Saturation field of competing exchange on the diamond-decorated Union Jack lattice, J = (0.5, 1, 0.4, 1, −1)

Spins 1/2 sit on the infinite Union Jack lattice with every bond replaced by a bonded pair of sites, each joined to both its ends. Its 2D cell has 14 sites (A, B, C1 to C4, D1 to D8), and C1(0,1) is C1 shifted by (0,1) cells. Each cell's 30 bonds form five symmetry classes:
class 1, J₁ = 0.5: A–C1, A–C1(0,1), A–C2, A–C2(1,0), A–C3, A–C3(1,0), A–C4, A–C4(0,1) (making a connected net)
class 2, J₂ = 1: C1–C4, C2–C3 (making dimers)
class 3, J₃ = 0.4: A–D1, A–D2, A–D3, A–D4, A–D5, A–D6(1,1), A–D7(1,1), A–D8 (making eight-arm stars)
class 4, J₄ = 1: B–D1(0,−1), B–D2(0,−1), B–D3(−1,0), B–D4(−1,0), B–D5, B–D6, B–D7, B–D8 (making eight-arm stars)
class 5, J₅ = −1: D1–D2, D3–D4, D5–D8, D6–D7 (making dimers)
H = Σ J Sᵢ·Sⱼ − h Σ Sᶻᵢ counts each bond once, with ħ = 1. Bound h*, the least h at which the fully polarized state is a ground state.

Bounds are rounded outwards (lower ones down, upper ones up). Gaps come from the printed bounds.

Let p₁, p₂, p₃, p₄, p₅ average the singlet projector Π = 1/4 − S·S by class, and n average ν = 1/2 − Sᶻ. A cell's energy exceeds the polarized state's by −4p₁ − 2p₂ − 3.2 p₃ − 8p₄ + 4p₅ + 14hn. Since 0 ≤ Πᵢⱼ ≤ νᵢ + νⱼ, and the antiferromagnetic couplings sum to 7.2 at A, 8 at B, 2 at C1 and 1.4 at D1, h* ≤ 8.

Give a magnon, or one flipped spin, the amplitudes u = 2, 7, 0, 0, 0, 0, −1, −1, −1, −1, −1, −1, −1, −1 on A, B, C1, C2, C3, C4, D1, D2, D3, D4, D5, D6, D7, D8 in every cell. A bond's Π is then (Δu)²/2, and by class Σ(Δu)² is 8 × 2² = 32, 0, 8 × 3² = 72, 8 × 8² = 512 and 0. So h* ≥ (0.5 × 32 + 0.4 × 72 + 512)/(2 × 61) = 1392/305 > 4.563.

This optimized state lies below the polarized one for h under its entry, by interval arithmetic.
state | h* ≥
one magnon, with Bloch phases (0°, 0°) per cell | 4.580
A search for compact bound states of two, three or four magnons found none that beats one magnon.

Spread the coefficients of −4p₁ − 2p₂ − 3.2 p₃ − 8p₄ + 4p₅ + 14hn over a cluster to make an operator W, perhaps with added terms whose weights cancel over equivalent places. If W ≥ 0, then summing its symmetry copies shows that no state lies below the polarized one, so h* ≤ h. Here is one of 6 clusters tried with tuned weights, the best trade-off of bound and simplicity in its size range:
I, a triangle with three of its 15 neighbours: A, D1, D2, B(0,1), C1(0,1), C4(0,1)
The table has the best h at which a search by Newton's method certified each, to 0.001, with the number of free weights in brackets.
cluster | sites | equal weights | tuned weights | added pair terms | added three-site terms | gap relative to 4.580 | seconds
I | 6 | 4.581 | none free | none free | none free | 0.022% | 0.2

At h = 4.59, number the sites of I from 1 to 6 and share out these weights evenly:
Π, class 1, total −4: −4 over 1–5, 1–6
Π, class 2, total −2: −2 over 5–6
Π, class 3, total −3.2: −3.2 over 1–2, 1–3
Π, class 4, total −8: −8 over 2–4, 3–4
Π, class 5, total 4: 4 over 2–3
ν, A sites, total 4.59: 4.59 over 1
ν, B sites, total 4.59: 4.59 over 4
ν, C sites, total 18.36: 18.36 over 5, 6
ν, D sites, total 36.72: 36.72 over 2, 3
With 1 to 6 flipped spins, W's lowest levels are 0.011, 0.77, 9.2, 21, 42, 64. Interval Cholesky factorization proves W ≥ 0.010 outside the polarized state, where it vanishes, so h* ≤ 4.59. The table's 4.581 comes from a separate certificate at that h, with equal weights.

The best upper bound is the table's entry for I with equal weights, whose certificate isn't printed. So 4.580 ≤ h* ≤ 4.581. The two sides are only 0.001 apart.